Bounds on the lowest ²Σ⁺ and ⁴Σ⁺ levels of LiHeH₂⁴⁺ (line, R = 2.5 bohr)

Three electrons move in the continuum around fixed nuclei: H(1), Li, He and H(2) lie on a line in that order, with spacing R, where R = 2.5. In atomic units Ĥ = h₁ + h₂ + h₃ + 1/r₁₂ + 1/r₁₃ + 1/r₂₃, with h = −∇²/2 − 1/r_H(1) − 3/r_Li − 2/r_He − 1/r_H(2). Energies omit the nuclear repulsion, 2/2.5 + 3/2.5 + 6/2.5 + 2/5 + 3/5 + 1/7.5 ≈ 5.533. The point group is C∞v, of whose rotations about the z axis only multiples of 45° are used to sort the states. In each of the sectors ²Σ⁺ (totally symmetric) and ⁴Σ⁺, the levels are E₀ ≤ E₁ ≤ …, with each multiplet counted once. Enclose E₀.

Bounds are rounded outwards (lower ones and ρ down, upper ones up). Percentage gaps come from the printed numbers.

The simplest bound unites the centres. With the hydrogen-like g_A = −∇²/2 − 7/r_A, h = (1/7)g_H(1) + (3/7)g_Li + (2/7)g_He + (1/7)g_H(2), so dropping the repulsion and filling each g's shells gives at least −55.125 for doublets (1s² 2s) and −36.75 for quartets (1s 2s 2p). The states of h below −1.21 are counted by the eigenvalues above 1 of its Birman–Schwinger kernel. Expanding that in 2024 Sturmians, with a bound on the rest, shows that eigenvalue number 24 is at most 0.982, so there are only 23: 9×σ + 5×π + 2×δ. Gaussian orbitals |i⟩ approximate those, and 5×σ + 2×π more allow for correlation. Bounds on their residuals prove h ≥ Σ eᵢ|i⟩⟨i| − 1.21(1 − P), where P projects on all 32. These are the main ones used below, with their radius about the centre of charge, their mean inverse distance from each kind of centre (which shows where they sit) and their e:

orbital | √⟨r²⟩ | ⟨1/r_H(1)⟩ | ⟨1/r_Li⟩ | ⟨1/r_He⟩ | ⟨1/r_H(2)⟩ | e
1σ | 1.21 | 0.40 | 3.00 | 0.40 | 0.20 | −5.907
2σ | 1.58 | 0.21 | 0.43 | 1.97 | 0.39 | −3.822
3σ | 2.03 | 0.47 | 0.76 | 0.59 | 0.25 | −2.571
1π | 1.85 | 0.33 | 0.77 | 0.43 | 0.21 | −2.449
4σ | 2.5 | 0.59 | 0.77 | 0.40 | 0.21 | −2.437
5σ | 3.4 | 0.18 | 0.28 | 0.58 | 0.88 | −2.074
6σ | 3.3 | 0.82 | 0.52 | 0.31 | 0.25 | −1.838
1δ | 2.8 | 0.26 | 0.43 | 0.36 | 0.21 | −1.575

Without repulsion a configuration has its bare energy, the sum of its e. Bazley's projection restores part of the repulsion: by Cauchy–Schwarz, 1/r₁₂ is at least the operator that is (Q r₁₂ Q)⁻¹ on a set Q of orbital pairs and 0 elsewhere. One use of it is to split Ĥ into pairs, as half the sum of hᵢ + hⱼ + 2/rᵢⱼ. Each term is then above −8.912 (³Σ⁺) as a triplet and −8.970 (¹Σ⁺) as a singlet. That gives (3/4)(−8.912 − 8.970) ≥ −13.412 for doublets, which have on average 3/2 pairs of each kind, and (3/2)(−8.912) ≥ −13.368 for quartets, whose three pairs are all triplets. With the three projected repulsions kept together, a state with an electron outside P is only known to lie above the other two electrons' bound plus that electron's −1.21. That is a ceiling on the bounds, at −10.246 − 1.21 = −11.456 for doublets and −9.315 − 1.21 = −10.525 for quartets. With all pairs in Q, the sectors with the lowest bounds are:

sector | lowest configuration | bare | configurations | E₀ ≥
²Σ⁺ | (1σ)² 2σ | −5.907 − 5.907 − 3.822 = −15.636 | 1750 | −13.245
²Π | (1σ)² 1π | −5.907 − 5.907 − 2.449 = −14.263 | 2163 | −11.632
²Δ | (1σ)² 1δ | −5.907 − 5.907 − 1.575 = −13.389 | 1284 | ceiling
⁴Σ⁺ | 1σ 2σ 3σ | −5.907 − 3.822 − 2.571 = −12.300 | 714 | −11.013
⁴Π | 1σ 2σ 1π | −5.907 − 3.822 − 2.449 = −12.178 | 1008 | −10.749
⁴Δ | 1σ 2σ 1δ | −5.907 − 3.822 − 1.575 = −11.304 | 576 | ceiling
⁴Σ⁻ | 1σ (1π)² | −5.907 − 2.449 − 2.449 = −10.805 | 476 | ceiling

The next bare energies in ²Σ⁺ are (1σ)² 3σ at −14.385, (1σ)² 4σ at −14.251 and (1σ)² 5σ at −13.888. The next bare energies in ⁴Σ⁺ are 1σ 2σ 4σ at −12.166, 1σ 2σ 5σ at −11.803 and 1σ 2σ 6σ at −11.567. With Q limited to pairs of the lowest orbitals (35 s in all), the ceiling and the first two levels' bounds are:

orbitals | ²Σ⁺ ceiling | E₀ ≥ | E₁ ≥ | ⁴Σ⁺ ceiling | E₀ ≥ | E₁ ≥
2 | −11.652 | −13.471 | −13.014 | −10.544 | −11.906 | −11.772
3 | −11.649 | −13.456 | −12.877 | −10.536 | −11.764 | −11.401
5 | −11.646 | −13.453 | −12.874 | −10.536 | −11.764 | −11.401
7 | −11.610 | −13.413 | −12.239 | −10.534 | −11.163 | −11.040
11 | −11.598 | −13.397 | −12.037 | −10.530 | −11.041 | −10.843
23 | −11.588 | −13.384 | −12.024 | −10.529 | −11.029 | −10.826
26 | −11.573 | −13.364 | −12.007 | −10.527 | −11.023 | −10.814
32 | −11.456 | −13.245 | −11.889 | −10.525 | −11.013 | −10.800

For a normalized ψ of K symmetrized correlated Gaussians, λ = ⟨Ĥ⟩ is an upper bound and r = (Ĥ − λ)ψ is the residual. If λ < ρ ≤ E₁, then (Ĥ − E₀)(Ĥ − ρ) ≥ 0, which gives Temple's E₀ ≥ λ − ‖r‖²/(ρ − λ). Even with half its kinetic energy, h is certified to stay above −12.8. So with T the electrons' kinetic energy and any s > 0, Ĥ + c ≥ (T + s)/2 for c = 38.4 + s/2. Dividing the product by Ĥ + c discounts the residual's short wavelengths, and gives the weighted bound E₀ ≥ λ − μ(ρ + c)/(ρ − λ) for a certified μ ≥ 2⟨r|(T + s)⁻¹|r⟩. Both norms are rounded up far enough to cover the rounding of λ.

²Σ⁺ has ρ = −11.889, s = 10 and c = 43.4:

K | λ | ‖r‖² | μ | Temple's bound | weighted bound | seconds
4 | −12.917 | 30.3 | 0.248 | −42.4 | −20.519 | 0.2
8 | −13.028 | 22.8 | 0.0926 | −33.1 | −15.590 | 0.6
16 | −13.064 | 13.7 | 0.0237 | −24.8 | −13.700 | 1.4
32 | −13.074 | 7.26 | 0.00640 | −19.21 | −13.245 | 3.4
64 | −13.0776 | 3.87 | 0.00160 | −16.34 | −13.1201 | 11
128 | −13.07830 | 1.66 | 0.000329 | −14.48 | −13.08702 | 45
256 | −13.07842 | 0.980 | 6.57×10⁻⁵ | −13.903 | −13.08017 | 180

In the last row ρ − λ = 1.18942, so the weighted bound subtracts 6.57×10⁻⁵·31.511/1.18942 ≤ 0.00175.

In ⁴Σ⁺, Lehmann's matrix form of both bounds treats two Ritz functions together, which only needs ρ ≤ E₂. Bazley's bound on that level is −10.670. With ρ = −10.67, s = 10 and c = 43.4, the bounds on E₀ are:

K | λ₀ | λ₁ | unweighted bound | weighted bound | seconds
16 | −10.921 | −10.650 | no bound | no bound | 0.9
32 | −10.958 | −10.722 | −231.4 | −27.095 | 2.6
64 | −10.980 | −10.760 | −114.9 | −17.184 | 11
128 | −10.987 | −10.771 | −61.1 | −12.634 | 39
256 | −10.989 | −10.773 | −36.8 | −11.208 | 160

Here are the lower bounds together. In brackets is each one's gap to the best upper bound, relative to the ionization energy (the ion's ground energy, from a separate trial function, less this level's upper bound: −10.090 + 13.078 = 2.988 for ²Σ⁺) and the mean electron repulsion (1.139 for ⁴Σ⁺).

method | ²Σ⁺ | ⁴Σ⁺
united centres | −55.125 (1407%) | −36.75 (2262%)
bare | −15.636 (86%) | −12.300 (115%)
pairs | −13.412 (11%) | −13.368 (209%)
Bazley, 32 orbitals | −13.245 (5.6%) | −11.013 (2.1%)
Temple | −13.903 (28%) | −36.8 (2266%)
weighted | −13.08017 (0.059%) | −11.208 (19%)
E₀ ∈ | [−13.08017, −13.07842] | [−11.013, −10.989]

⁴Σ⁺ − ²Σ⁺ is in [2.06542, 2.09117], and the first row whose bound on ⁴Σ⁺ proves that order is "bare". Adding at least 5.533 for the centres puts ²Σ⁺ above −7.548, at least 1.674 above separated ground-state Li⁺ + He⁺ + H⁺ + H⁺ (at most −(3 − 5/16)² − 2 ≤ −9.222, by a screened 1s² trial function). Adding at least 5.533 for the centres puts ⁴Σ⁺ above −5.480, at least 1.520 above separated ground-state Li²⁺ + He⁺ + H + H⁺ (−9/2 − 2 − 1/2 = −7). The lowest doublet is ²Σ⁺, as the same methods give ²Π ≥ −11.632 and at least −11.456 in every other sector. The lowest quartet is ⁴Σ⁺, as the same methods give ⁴Π ≥ −10.749 and at least −10.525 in every other sector. The last trial functions have these means, which are not bounds (Σ runs over the electrons or their pairs, and equivalent centres are averaged):

state | kinetic energy | r₁₂ | Σ1/rᵢⱼ | Σ1/r_H(1) | Σ1/r_Li | Σ1/r_He | Σ1/r_H(2)
²Σ⁺ | 9.302 | 2.06 | 2.369 | 1.000 | 5.777 | 2.808 | 0.803
⁴Σ⁺ | 7.310 | 3.15 | 1.139 | 1.582 | 3.944 | 2.639 | 0.746